Cutting a C₂₄H₁₈ hydrocarbon with four hexagons into fragments: lower bounds in the Hubbard model

The molecule is C₂₄H₁₈, with the SMILES C=CC(=Cc1c2ccccc2cc2ccccc12)c1ccccc1. Its 24 carbons, numbered in that order, have one π orbital each, and the 27 bonds are 1–2–…–18, 19–20–21–22–23–24, 3–19, 5–18, 6–11, 13–18 and 19–24. The Hamiltonian is H = −t Σ hᵢⱼ + U Σ nᵢ↑nᵢ↓, where hᵢⱼ = Σσ (c†ᵢσ cⱼσ + h.c.) hops along a bond. Here t = 1 and U = 4, so energies are in units of t.

We bound E₀, the lowest energy of this finite lattice model with 24 π electrons, using interacting pieces of at most six atoms.

Bounds are rounded outwards (lower ones down, upper ones up), unless marked “about”. Gaps and percentages come from the printed numbers.

From above, the best determinant found, which breaks spin symmetry with |n↑ − n↓| up to 0.87, gives −12.481 and a matrix-product state of bond dimension 300 gives E₀ ≤ −15.304, with a hopping energy of −26.2. For a lower bound, put xᵢ = nᵢ − 1 and qᵢ = xᵢ²/2. Since Σxᵢ = 0, the on-site terms equal 4Σqᵢ. If H is cut into pieces, E₀ is at least the sum of their lowest eigenvalues, each taken over all electron numbers N and spins S (Anderson's bound).

Start with the stars (an atom and its neighbours). A piece that lies inside a larger one is dropped. Each term is shared equally among those of the 23 pieces that contain it. Like pieces share a row.

piece | how many | N, S | energy ≥
−h₁₂ − (1/2)h₂₃ + 4q₁ + 2q₂ + q₃ | 1 | 3, 1/2 | −1.16186
−(1/2)(h₂₃ + h₃₄ + h₃,₁₉) + 2q₂ + q₃ + q₁₉ + (4/3)q₄ | 1 | 4, 1 | −1.07195
−(1/2)(h₃₄ + h₄₅) + q₃ + q₅ + (4/3)q₄ | 2 | 3, 1/2 | −0.85571
−(1/2)(h₃,₁₉ + h₁₉,₂₀ + h₁₉,₂₄) + q₃ + q₁₉ + (4/3)(q₂₀ + q₂₄) | 3 | 4, 1 | −1.11517
−(1/2)(h₄₅ + h₅₆ + h₅,₁₈) + (4/3)q₄ + q₅ + q₆ + q₁₈ | 3 | 4, 1 | −1.14293
−(1/2)(h₆₇ + h₇₈) + q₆ + (4/3)(q₇ + q₈) | 6 | 3, 1/2 | −0.82469
−(1/2)(h₇₈ + h₈₉) + (4/3)(q₇ + q₈ + q₉) | 7 | 3, 1/2 | −0.79311

So E₀ ≥ −1.16186 − 1.07195 − 2×0.85571 − 3×1.11517 − 3×1.14293 − 6×0.82469 − 7×0.79311 = −21.21944. The pieces' ground states disagree: ⟨h₆₇⟩ is 0.99 in {5, 6, 7, 11} but 1.32 in {6, 7, 8} (the symmetry-averaged trial state has 0.88), and ⟨q₃⟩ is 0.045 in {1, 2, 3} but 0.173 in {2, 3, 4, 19} (the trial state has 0.120). Moving a little of a term to the piece where it contributes the higher energy raises the sum.

The next table tunes the shares, then adds a free-electron piece that spans the whole graph (its minimum is −Σ|one-electron levels|), and then lets overlapping pieces trade terms Sᵢ·Sⱼ, xᵢxⱼ and longer hops that cancel in the sum. A linking piece is a bond that those rings miss, with its neighbours if that makes at most six.

pieces | how many | atoms in each | equal | tuned | free piece | trades | gap/hopping energy | seconds
bonds | 27 | 2 | −35.24 | −35.10 | −26.95 | −26.95 | 44% | 2.0
stars | 23 | 3–4 | −21.22 | −18.56 | −18.56 | −18.43 | 12% | 3.5
connected triples | 37 | 3 | −23.19 | −21.03 | −20.60 | −20.57 | 20% | 7.6
hexagons with linking pieces | 8 | 5–6 | −19.09 | −17.74 | −17.73 | −17.53 | 8.5% | 15
connected sets of four | 59 | 4 | −23.04 | −18.07 | −18.07 | −17.46 | 8.2% | 31
bonds with all their neighbours | 26 | 4–6 | −20.85 | −17.63 | −17.63 | −16.99 | 6.4% | 34

For the bonds with all their neighbours, the three steps remove 58%, 0% and 12% of the equal shares' gap. The connected sets of four end above the hexagons with linking pieces, although the latter have up to six atoms. Without the free piece, the tuned bonds do worse than simply dropping U, which gives about −32.73.

Here is a whole certificate on the bonds with all their neighbours, with the shares from the column “tuned” rounded. One piece is left with no terms. Copies are images under the symmetries of H. A piece's slack is its mean in the symmetry-averaged trial state less its bound.

piece | copies | N, S | energy ≥ | slack
−(h₁₂ + h₂₃) − 0.6h₃₄ − 0.45h₃,₁₉ + 4(q₁ + q₂) + 3.5q₃ + 0.7q₄ − 0.1q₁₉ | 1 | 5, 1/2 | −1.952 | 0.149
−0.05(h₃₄ + h₃,₁₉ + h₁₉,₂₀ + h₁₉,₂₄) + 0.25q₃ + 0.05q₄ + 0.2q₁₉ | 1 | tie, 4 to 6 electrons | −0.165 | 0.037
−0.35(h₃₄ + h₅₆ + h₅,₁₈) − 0.8h₄₅ + 0.25q₃ + 3.05q₄ + 2.7q₅ + 0.15(q₆ + q₁₈) | 1 | 5, 1/2 | −1.164 | 0.259
−0.25h₃,₁₉ − 0.5h₁₉,₂₀ − 0.35h₁₉,₂₄ − 0.2h₂₀,₂₁ + 2.05q₁₉ + 1.65q₂₀ + 0.1q₂₁ + 0.35q₂₄ | 2 | 5, 1/2 | −0.834 | 0.109
−0.1(h₄₅ + h₅,₁₈) − 0.15h₅₆ − 0.05(h₆₇ + h₆,₁₁) + 0.1q₄ + 0.55q₅ + 0.6q₆ + 0.05q₇ | 2 | 6, 0 | −0.282 | 0.061
−0.35h₅₆ − 0.8h₆₇ − 0.3h₆,₁₁ − 0.4h₇₈ + 0.1q₅ + 2.95(q₆ + q₇) + 0.5q₈ | 2 | 5, 1/2 | −1.151 | 0.191
−0.05(h₅₆ + h₆₇ + h₁₀,₁₁ + h₁₁,₁₂) − 0.1h₆,₁₁ + 0.35(q₆ + q₁₁) + 0.05(q₇ + q₁₀) + 0.1q₁₂ | 2 | 6, 0 | −0.184 | 0.031
−0.1h₆₇ − 0.4h₇₈ − 0.25h₈₉ − 0.1q₆ + 1.15q₇ + 1.5q₈ + 0.3q₉ | 2 | 3, 1/2 or 5, 1/2 | −0.538 | 0.067
−0.3h₆,₁₁ − 0.25h₉,₁₀ − 0.55h₁₀,₁₁ − 0.4h₁₁,₁₂ − 0.05q₆ + 0.2q₉ + 2.1(q₁₀ + q₁₁) + 0.6q₁₂ | 2 | 5, 1/2 | −0.956 | 0.131
−0.25h₆,₁₁ − 0.3h₁₀,₁₁ − 0.45h₁₁,₁₂ − 0.1h₁₂,₁₃ + 0.1q₆ + 0.2q₁₀ + 1.7q₁₁ + 1.3q₁₂ − 0.1q₁₃ | 2 | 5, 1/2 | −0.730 | 0.112
−0.2h₇₈ − 0.6h₈₉ − 0.5h₉,₁₀ − 0.2q₇ + 1.8q₈ + 2.5q₉ + 0.8q₁₀ | 2 | 4, 0 | −0.928 | 0.099
−0.15h₈₉ − 0.25h₉,₁₀ − 0.1h₁₀,₁₁ + 0.2q₈ + q₉ + 0.85q₁₀ − 0.05q₁₁ | 2 | 4, 0 | −0.341 | 0.043
−0.1h₁₉,₂₀ − 0.4h₂₀,₂₁ − 0.3h₂₁,₂₂ − 0.1q₁₉ + 1.35q₂₀ + 1.7q₂₁ + 0.4q₂₂ | 2 | 3, 1/2 or 5, 1/2 | −0.537 | 0.067
−0.4h₂₀,₂₁ − 0.55h₂₁,₂₂ − 0.15h₂₂,₂₃ + 0.65q₂₀ + 2.35q₂₁ + 1.6q₂₂ − 0.15q₂₃ | 2 | 3, 1/2 or 5, 1/2 | −0.750 | 0.085

So E₀ ≥ −1.952 − 0.165 − 1.164 − 2×0.834 − 2×0.282 − 2×1.151 − 2×0.184 − 2×0.538 − 2×0.956 − 2×0.730 − 2×0.928 − 2×0.341 − 2×0.537 − 2×0.750 = −17.743. The slacks of all copies add up to 2.437, which is this certificate's gap up to rounding, and 16% of that lies in the piece on {5, 6, 7, 8, 11} and its image. The best entry in the table of all the cuts gives −16.99 ≤ E₀ ≤ −15.304.